Bounds on ⟨1/r₂⟩ and ⟨p₁·p₂⟩ in the lowest P° state of charges −1, −1, +3 with masses 3, 1, ∞

Particles 1, 2 and 3 have charges −1, −1, +3 and masses 3, 1, ∞, and move in continuous space. With ħ = 1,
H = p₁²/6 + p₂²/2 − 3/r₁ − 3/r₂ + 1/r₁₂,
where r₁ and r₂ are measured from particle 3.
The P° sector has L = 1 and odd parity. Enclose ⟨1/r₂⟩ and ⟨p₁·p₂⟩ in the lowest P° state of the exact problem.

Bounds and intervals are rounded outwards (lower ends down, upper ends up), but coefficients to the nearest. The percentage comes from the printed bounds.

Let E(h) be the sector's lowest level for H + hO. The exact state of H is a trial function for it, so E(h) ≤ E(0) + h⟨O⟩, and for h > 0
(E(h) − E(0))/h ≤ ⟨O⟩ ≤ (E(0) − E(−h))/h.
Both sides need lower bounds on E(±h), but only an upper bound on E(0), which Rayleigh–Ritz gives. The lower bounds are Temple's E ≥ ⟨H⟩ − σ²/(ρ − ⟨H⟩), with σ² the variance of Lehmann's optimal function. The number ρ bounds the second level of H ± hO from below. It comes from a comparison atom with a fixed centre, by Bazley's projection, which replaces 1/r₁₂ by the inverse of the matrix of r₁₂ on a few hydrogenic states. If each energy is enclosed to within δ, then for small h the interval's width is about |E″|h + 2δ/h, and the two errors balance at h = √(2δ/|E″|). There is no bound where no trial function gets below ρ at one of ±h.

O = 1/r₂ in the P° state. The functions are
ψ = [w₂P(Ω) + w₁P(Ω − 2)] exp(−9r₁ − 1.7r₂) + [w₂P(Ω − 1) + w₁P(Ω − 2)] exp(−10r₁ − 10r₂),
where wⱼ = xⱼ + iyⱼ, and each P(n) is any polynomial of degree n in r₁, r₂, r₁₂ (absent for n < 0).
h | ⟨O⟩ at Ω = 2 (16 terms, 0.08 s) | ⟨O⟩ at Ω = 4 (75 terms, 2 s) | ⟨O⟩ at Ω = 5 (131 terms, 7 s)
0.1 | [0.26, 0.68] | [0.485, 0.516] | [0.488, 0.514]
0.03 | [−0.2, 1.1] | [0.488, 0.513] | [0.4963, 0.5055]
0.01 | [−1.4, 2.4] | [0.475, 0.527] | [0.4973, 0.5046]
0.003 | [−6, 7] | [0.41, 0.59] | [0.492, 0.510]
0.001 | [−19, 20] | [0.25, 0.75] | [0.477, 0.525]
0.0003 | [−62, 63] | [−0.4, 1.4] | [0.42, 0.58]
At h = −0.01, H + hO = (1/6)p₁² + 0.5p₂² − 3/r₁ − 3.01/r₂ + 1/r₁₂. Without the repulsion its second level is 1s3p at −14.0033, and projecting on 8 states gives −13.7335, which rounds down to ρ = −13.734. The last column's entry at h = 0.01 comes from E(−0.01) ≥ −14.00552315, E(0) ≤ −14.00047809 and E(0.01) ≥ −13.99550504, and the others likewise from bounds that aren't shown. The Ritz functions themselves give ⟨O⟩ = 0.5221, 0.5015 and 0.5010, uncertified. Second differences of Ritz values give |E″| ≈ 0.25, so the balance predicts h ≈ 0.045 at Ω = 4 (δ = 2.5e-4) and h ≈ 0.014 at Ω = 5 (δ = 2.4e-5), and is quoted only where it fits the table.

O = p₁·p₂ in the P° state.
h | ⟨O⟩ at Ω = 2 (16 terms, 0.1 s) | ⟨O⟩ at Ω = 4 (75 terms, 1 s) | ⟨O⟩ at Ω = 5 (131 terms, 8 s)
0.03 | no bound | no bound | no bound
0.009 | no bound | no bound | no bound
0.003 | [−7, 14] | [−0.09, 0.21] | [−0.016, 0.022]
0.0009 | [−21, 26] | [−0.28, 0.37] | [−0.031, 0.035]
0.0003 | [−62, 66] | [−0.9, 1.0] | [−0.09, 0.09]
0.00009 | [−207, 210] | [−2.8, 2.8] | [−0.27, 0.27]
At h = −0.003, |p₁·p₂| ≤ (p₁² + p₂²)/2 gives H + hO ≥ 0.16517p₁² + 0.4985p₂² − 3/r₁ − 3/r₂ + 1/r₁₂ (coefficients rounded). Without the repulsion its second level is 1s3p at −14.1241, and projecting on 8 states gives −13.8545, which rounds down to ρ = −13.855. The last column's entry at h = 0.003 comes from E(−0.003) ≥ −14.000543, E(0) ≤ −14.000478 and E(0.003) ≥ −14.000526, and the others likewise from bounds that aren't shown. The Ritz functions themselves give ⟨O⟩ = −0.006, −0.003 and −0.003, uncertified.

What follows, from the best two ends in each table.
0.4973 ≤ ⟨1/r₂⟩ ≤ 0.5046, a width of 1.5% of its midpoint. By Jensen's inequality ⟨r₂⟩ ≥ 1.98.
−0.016 ≤ ⟨p₁·p₂⟩ ≤ 0.022. Its sign isn't decided.